Width of the second band of the optical superlattice −5 cos 2x − 6 cos 10x

An atom on the infinite line has H = −d²/dx² + V with V = −5 cos 2x − 6 cos 10x, of period π, in recoil units. Bound the width of band 2, counting the lowest as 1.

Bounds are rounded outwards (lower ones down, upper ones up). Percentages, and bounds on the width for this V, come from the printed numbers.

V is even, so by Floquet theory gap n lies between the levels aₙ and bₙ that grow out of cos nx and sin nx. Band 2 runs from max(a₁, b₁) to min(a₂, b₂), and bounding all four as below shows that these are b₁ and b₂. Adding the amplitudes gives V ≥ v = −11.

b₁ is the lowest level among sin x, sin 3x, sin 5x, …, where
V sin x = 2.5 sin x − 2.5 sin 3x + 3 sin 9x − 3 sin 11x
V sin 3x = −2.5 sin x − 2.5 sin 5x + 3 sin 7x − 3 sin 13x
V sin 5x = −2.5 sin 3x + 3 sin 5x − 2.5 sin 7x − 3 sin 15x
V sin 7x = 3 sin 3x − 2.5 sin 5x − 2.5 sin 9x − 3 sin 17x
V sin 9x = 3 sin x − 2.5 sin 7x − 2.5 sin 11x − 3 sin 19x
Twice the mean of f(H − E)g, for f and g up to sin 9x, is the matrix

  [3.5 − E, −2.5, 0, 0, 3]
  [−2.5, 9 − E, −2.5, 3, 0]
  [0, −2.5, 28 − E, −2.5, 0]
  [0, 3, −2.5, 49 − E, −2.5]
  [3, 0, 0, −2.5, 81 − E]

At E = 2.38 its pivots in Gaussian elimination (exact in sign) are 1.12, 1.04, 19.6, 36.8 and −3.70. As one is negative, min–max gives b₁ < 2.38. On the omitted waves H − E ≥ q² + v − E, where q ≥ 11 is the wave number. So the Schur complement is at least the matrix minus Σ uuᵀ/(q² + v − E), with u each wave's column of couplings. For the lower bound take E = 2.3:

omitted | u | denominator
sin 11x | (−3, 0, 0, 0, −2.5) | 121 − 11 − 2.3 = 107.7
sin 13x | (0, −3, 0, 0, 0) | 169 − 11 − 2.3 = 155.7
sin 15x | (0, 0, −3, 0, 0) | 225 − 11 − 2.3 = 211.7
sin 17x | (0, 0, 0, −3, 0) | 289 − 11 − 2.3 = 275.7
sin 19x | (0, 0, 0, 0, −3) | 361 − 11 − 2.3 = 347.7

The entries that change are
(1, 1): 1.2 − 9/107.7 ≈ 1.1164345
(1, 5): 3 − 7.5/107.7 ≈ 2.9303621
(2, 2): 6.7 − 9/155.7 ≈ 6.6421965
(3, 3): 25.7 − 9/211.7 ≈ 25.6574870
(4, 4): 46.7 − 9/275.7 ≈ 46.6673558
(5, 5): 78.7 − 6.25/107.7 − 9/347.7 ≈ 78.6160840

The pivots become 1.12, 1.04, 19.7, 36.9 and 0.0756. As none is negative, b₁ ≥ 2.3.

b₂ is the lowest level among sin 2x, sin 4x, sin 6x, …, where
V sin 2x = −2.5 sin 4x + 3 sin 8x − 3 sin 12x
V sin 4x = −2.5 sin 2x + 0.5 sin 6x − 3 sin 14x
V sin 6x = 0.5 sin 4x − 2.5 sin 8x − 3 sin 16x
V sin 8x = 3 sin 2x − 2.5 sin 6x − 2.5 sin 10x − 3 sin 18x
V sin 10x = −2.5 sin 8x − 2.5 sin 12x − 3 sin 20x
Up to sin 10x the matrix is

  [4 − E, −2.5, 0, 3, 0]
  [−2.5, 16 − E, 0.5, 0, 0]
  [0, 0.5, 36 − E, −2.5, 0]
  [3, 0, −2.5, 64 − E, −2.5]
  [0, 0, 0, −2.5, 100 − E]

At E = 3.36 its pivots are 0.640, 2.87, 32.6, −1.83 and 100. As one is negative, b₂ < 3.36. For the lower bound take E = 3.28:

omitted | u | denominator
sin 12x | (−3, 0, 0, 0, −2.5) | 144 − 11 − 3.28 = 129.72
sin 14x | (0, −3, 0, 0, 0) | 196 − 11 − 3.28 = 181.72
sin 16x | (0, 0, −3, 0, 0) | 256 − 11 − 3.28 = 241.72
sin 18x | (0, 0, 0, −3, 0) | 324 − 11 − 3.28 = 309.72
sin 20x | (0, 0, 0, 0, −3) | 400 − 11 − 3.28 = 385.72

The entries that change are
(1, 1): 0.72 − 9/129.72 ≈ 0.6506
(1, 5): 0 − 7.5/129.72 ≈ −0.0578
(2, 2): 12.72 − 9/181.72 ≈ 12.6705
(3, 3): 32.72 − 9/241.72 ≈ 32.6828
(4, 4): 60.72 − 9/309.72 ≈ 60.6909
(5, 5): 96.72 − 6.25/129.72 − 9/385.72 ≈ 96.6485

The pivots become 0.651, 3.06, 32.6, 2.90 and 96.0. As none is negative, b₂ ≥ 3.28.

So 0.9 ≤ b₂ − b₁ ≤ 1.06. With other numbers of waves in each sector:

waves | b₁ | b₂ | uncertainty/width | time
1 | [−3.0, 3.6] | [1.8, 4.1] | 903% | 6 ms
2 | [2.22, 2.54] | [3.25, 3.51] | 59% | 2 ms
3 | [2.27, 2.51] | [3.25, 3.50] | 50% | 2 ms
4 | [2.27, 2.48] | [3.287, 3.356] | 28% | 2 ms
5 | [2.300, 2.376] | [3.287, 3.356] | 15% | 2 ms
6 | [2.3054, 2.3144] | [3.2920, 3.2944] | 1.2% | 2 ms
7 | [2.30603, 2.30617] | [3.292157, 3.292236] | 0.022% | 3 ms
8 | [2.306042, 2.306106] | [3.292157, 3.292235] | 0.014% | 3 ms
9 | [2.306043, 2.306088] | [3.2921595, 3.2921682] | 0.0054% | 3 ms
10 | [2.306044, 2.306057] | [3.2921595, 3.2921682] | 0.0022% | 2 ms
11 | [2.30604471, 2.30604563] | [3.29215973, 3.29215993] | 0.00011% | 3 ms

The width therefore lies in [0.98611410, 0.98611522], about 33% of the free value 4 − 1.

A band's Wannier function is centred on x = 0 if its two edges have the same parity, and on π/2 otherwise (Kohn, Zak). Certified with up to 24 waves, and rounded outwards:

band | bottom | top | centre
1 | a₀ ≥ −2.346 | a₁ ≤ −2.270 | 0
2 | b₁ ≥ 2.306 | b₂ ≤ 3.293 | 0
3 | a₂ ≥ 5.373 | a₃ ≤ 8.767 | 0
4 | b₃ ≥ 9.447 | a₄ ≤ 15.104 | π/2

Changing one amplitude:

amplitude of cos 10x | width of band 2
6 | [0.963, 0.964]
0 | [0.996, 0.997]
−3 | [0.996, 0.997]
−6 | [0.986, 0.987]
−12 | [0.934, 0.935]
−18 | [0.851, 0.852]